An off-centre donor in a parabolic wire and a parallel magnetic field

The confinement has ω_x = 0.5 and ω_y = 0.5, and B = 1 lies along z. In effective atomic units and without spin, H = ½(p + A)² + 0.125(x − 0.5)² + 0.125y² − 1/r, with A = (−½y, ½x, 0). Enclose E, the lowest level with even parity under z → −z, in the 3D continuum.

Bounds, including intermediate ones, are rounded outwards (lower ones down, upper ones up). Gaps and percentages come from the printed numbers.

Expanded, H = H₀ − 1/r with H₀ = ½p² + 0.25ρ² − 0.125x + ½L_z + 0.03125, where ρ² = x² + y². Its normal modes have Ω⁴ − 1.5Ω² + 0.0625 = 0, or Ω = 0.2071 and 1.207, and motion along z is free. So its spectrum in the sector starts at E₀ ≈ 0.7071.

By the diamagnetic inequality, 0.41(p + A)² − 1/r ≥ −0.5/0.82. The rest of H is at least 0.2304, so E ≥ −0.3794. Giving 0.215p² to the attraction puts its level n = 1 at −0.5/0.43. Then H₀ − 0.215p² has Ω⁴ − 1.07Ω² + 0.001225 = 0, or Ω = 0.033854 and 1.0339; and a classical minimum of −43/448, so it's at least 0.4378. Together, E ≥ −0.7250. From above, the trial function e^(−λr) with nℓ, m = 1s, 0 has ⟨H⟩ = 0.5λ² − λ + 0.03125 + 0.5/λ², and λ = 1.4 gives E ≤ −0.1336.

To prove E ≥ ε, show that H − ε has no negative eigenvalue. For a share t of the kinetic energy, write H − ε = [t(p² + λ²)/2 − 1/r] + W. The bracket is diagonal in the Sturmians, which are Coulomb functions with the common exponent λ and ⟨1/r⟩ = 1. Its entries are tλn − 1, with n = radial nodes + ℓ + 1, so only the first few are negative. If W ≥ 0, then W ≥ WP(PWP)⁻¹PW for any projector P (Aronszajn), and with P on a few Sturmians that leaves a finite matrix. For one function φ, with w = ⟨s, Wφ⟩ on each Sturmian s, the determinant changes sign, so that one negative eigenvalue is lifted, if ⟨φ, Wφ⟩ + Σw²/(tλn − 1) < 0. Sturmians left out of a table have w = 0.

Take t = 0.43, λ = 1.8 and ε = −0.261. Then H₀ − 0.215p² has Ω⁴ − 1.07Ω² + 0.001225 = 0, or Ω = 0.03385391 and 1.033854; and a classical minimum of −43/448, so it's at least 0.43787. That is at least ε + tλ²/2 = 0.4356, so W ≥ 0. For the single Sturmian φ with nℓ, m = 1s, 0, which L_z annihilates,
  Wφ = [1.026/r − 1.32775 + 0.25ρ² − 0.125x]φ.
The table has each operator's element between s and φ at λ = 1. By scaling, w is their sum with the weights −1.32775/1.8 ≈ −0.73764, 0.25/1.8³ ≈ 0.042867 and −0.125/1.8² ≈ −0.038580, plus 1.026 for s = φ.
s (nℓ, m) | overlap | ρ² | x | w | tλn − 1 | w²/(tλn − 1)
1s, 0 | 1 | 2 | 0 | 0.37409 | −0.226 | −0.61922
2s, 0 | −√2/2 | −3√2 | 0 | 0.33972 | 0.548 | 0.21060
2p, 1 | 0 | 0 | −1 | 0.038580 | 0.548 | 0.00272
2p, −1 | 0 | 0 | 1 | −0.038580 | 0.548 | 0.00272
3s, 0 | 0 | 2√3 | 0 | 0.14850 | 1.322 | 0.016681
3p, 1 | 0 | 0 | 1/2 | −0.019290 | 1.322 | 2.81e-4
3p, −1 | 0 | 0 | −1/2 | 0.019290 | 1.322 | 2.81e-4
3d, 0 | 0 | −√6 | 0 | −0.10500 | 1.322 | 0.0083396
4s, 0 | 0 | −1 | 0 | −0.042867 | 2.096 | 8.77e-4
4d, 0 | 0 | 1 | 0 | 0.042867 | 2.096 | 8.77e-4
The last column and ⟨φ, Wφ⟩ = 0.37409 add up to −0.0018 < 0. That lifts the bracket's only negative entry, so E ≥ −0.261.

A mixture φ = Σ c·s does better, at t = 0.36, λ = 2 and ε = −0.211. Then H₀ − 0.18p² has Ω⁴ − 1.14Ω² + 0.0049 = 0, or Ω = 0.0656854 and 1.06569; and a classical minimum of −9/224, so it's at least 0.52550. That covers ε + tλ²/2 = 0.509. With ⟨X⟩ for ⟨s, Xφ⟩ at λ = 2,
  w = ⟨s, Wφ⟩ = 1.28·n·c − 1.75775⟨1⟩ + 0.25⟨ρ²⟩ − 0.125⟨x⟩, as L_z annihilates φ.
s (nℓ, m) | c | ⟨1⟩ | ⟨ρ²⟩ | ⟨x⟩ | w | tλn − 1 | w²/(tλn − 1)
1s, 0 | 4 | 2.35355 | 1.53033 | 0 | 1.3656 | −0.28 | −6.6602
2s, 0 | −1 | −2.41421 | −3.87132 | 0 | 0.71575 | 0.44 | 1.1643
2p, 1 | 0 | 0 | 0 | −1.5303 | 0.19129 | 0.44 | 0.083163
2p, −1 | 0 | 0 | 0 | 1.5303 | −0.19129 | 0.44 | 0.083163
3s, 0 | 0 | 0.612372 | 4.18154 | 0 | −0.031012 | 1.16 | 8.29e-4
3p, 1 | 0 | 0 | 0 | 1.2071 | −0.15089 | 1.16 | 0.0196
3p, −1 | 0 | 0 | 0 | −1.2071 | 0.15089 | 1.16 | 0.0196
3d, 0 | 0 | 0 | −2.30728 | 0 | −0.57682 | 1.16 | 0.28683
4s, 0 | 0 | 0 | −2.0910 | 0 | −0.52275 | 1.88 | 0.14536
4p, 1 | 0 | 0 | 0 | −0.27951 | 0.034939 | 1.88 | 6.49e-4
4p, −1 | 0 | 0 | 0 | 0.27951 | −0.034939 | 1.88 | 6.49e-4
4d, 0 | 0 | 0 | 1.56066 | 0 | 0.39017 | 1.88 | 0.080975
5s, 0 | 0 | 0 | 0.395285 | 0 | 0.098821 | 2.6 | 0.00376
5d, 0 | 0 | 0 | −0.33072 | 0 | −0.082680 | 2.6 | 0.00263
Here Σ cw = 4.747 and the last column sums to −4.769. Their total is negative, so E ≥ −0.211.

Now P takes all Sturmians with n ≤ N. The upper bound is Rayleigh–Ritz's in the same shells, with its own λ, and both are checked in interval arithmetic.
N | functions | λ | t | lower | upper | gap/binding | seconds, given λ
1 | 1 | 1.6 | 0.46 | −0.255 | −0.133 | 0.14 | 0.01
2 | 4 | 2.1 | 0.338 | −0.204 | −0.165 | 0.044 | 0.02
3 | 10 | 2.5 | 0.25 | −0.1968 | −0.1838 | 0.015 | 0.02
5 | 35 | 2.5 | 0.25 | −0.18877 | −0.18770 | 0.0012 | 0.02
7 | 84 | 2 | 0.35 | −0.188207 | −0.188129 | 8.7e-5 | 0.04
10 | 220 | 2.5 | 0.25 | −0.1881587 | −0.18815638 | 2.6e-6 | 0.2
14 | 560 | 2.5 | 0.25 | −0.188157254 | −0.188157217 | 4.1e-8 | 1
With E₀ ≈ 0.7071067812, the binding energy obeys 0.895263998 ≤ E₀ − E ≤ 0.895264036, and relative gaps use its lower end. The earlier lower bounds fall short of the best upper one by 21% (diamagnetic inequality), 60% (shared kinetic energy), 8.1% (one-function projection) and 2.6% (mixture). For a host like GaN (mass 0.22, permittivity 9.5) the energy unit is 66.3 meV, so this level lies about 59.4 meV below E₀ at 126 T.

Perturbation theory from −1/2 adds 0.53125 at first order, and −43/48 (ℓ = 0), −9/256 (ℓ = 1) and −5/24 (ℓ = 2) at second order. Its total, −1.108, is below the best lower bound by 103% of the binding energy.

Keeping only the lowest angular momenta, at N = 7 and the same λ, with t searched afresh:
max ℓ | its weight in ψ at N = 14 (uncertified) | lower | upper
0 | 0.9776 | −0.201 | −0.164
1 | 0.0099 | −0.1958 | −0.172
2 | 0.0117 | −0.18882 | −0.1868
3 | 3.6e-4 | −0.18863 | −0.18734
4 | 3.7e-4 | −0.188244 | −0.18803

The best Ritz function's moments (uncertified), with the first trial's in brackets, are ⟨1/r⟩ ≈ 1.28 (1.40), ⟨x²⟩ ≈ 0.456 (0.510), ⟨y²⟩ ≈ 0.434 (0.510), ⟨z²⟩ ≈ 0.681 (0.510), ⟨x⟩ ≈ 0.122 (0) and ⟨L_z⟩ ≈ −0.00794 (0).

Varying the offset, which leaves E₀ the same:
offset | binding at least | at most
0.05 | 0.91868 | 0.91873
0.3 | 0.91037 | 0.91044
0.5 | 0.89526 | 0.89527
0.65 | 0.87901 | 0.87902

The sector's lowest level of H + gx is concave in g, and its slope is the mean ⟨x⟩. So the chords between lower bounds at ±g and E ≤ −0.188157217 enclose that mean.
g | lower at g | lower at −g | mean ≥ | ≤
0.04 | −0.184066575 | −0.193874568 | 0.102 | 0.143
0.004 | −0.187675943 | −0.188654813 | 0.1203 | 0.1244
0.0004 | −0.188108393 | −0.188206278 | 0.12206 | 0.12266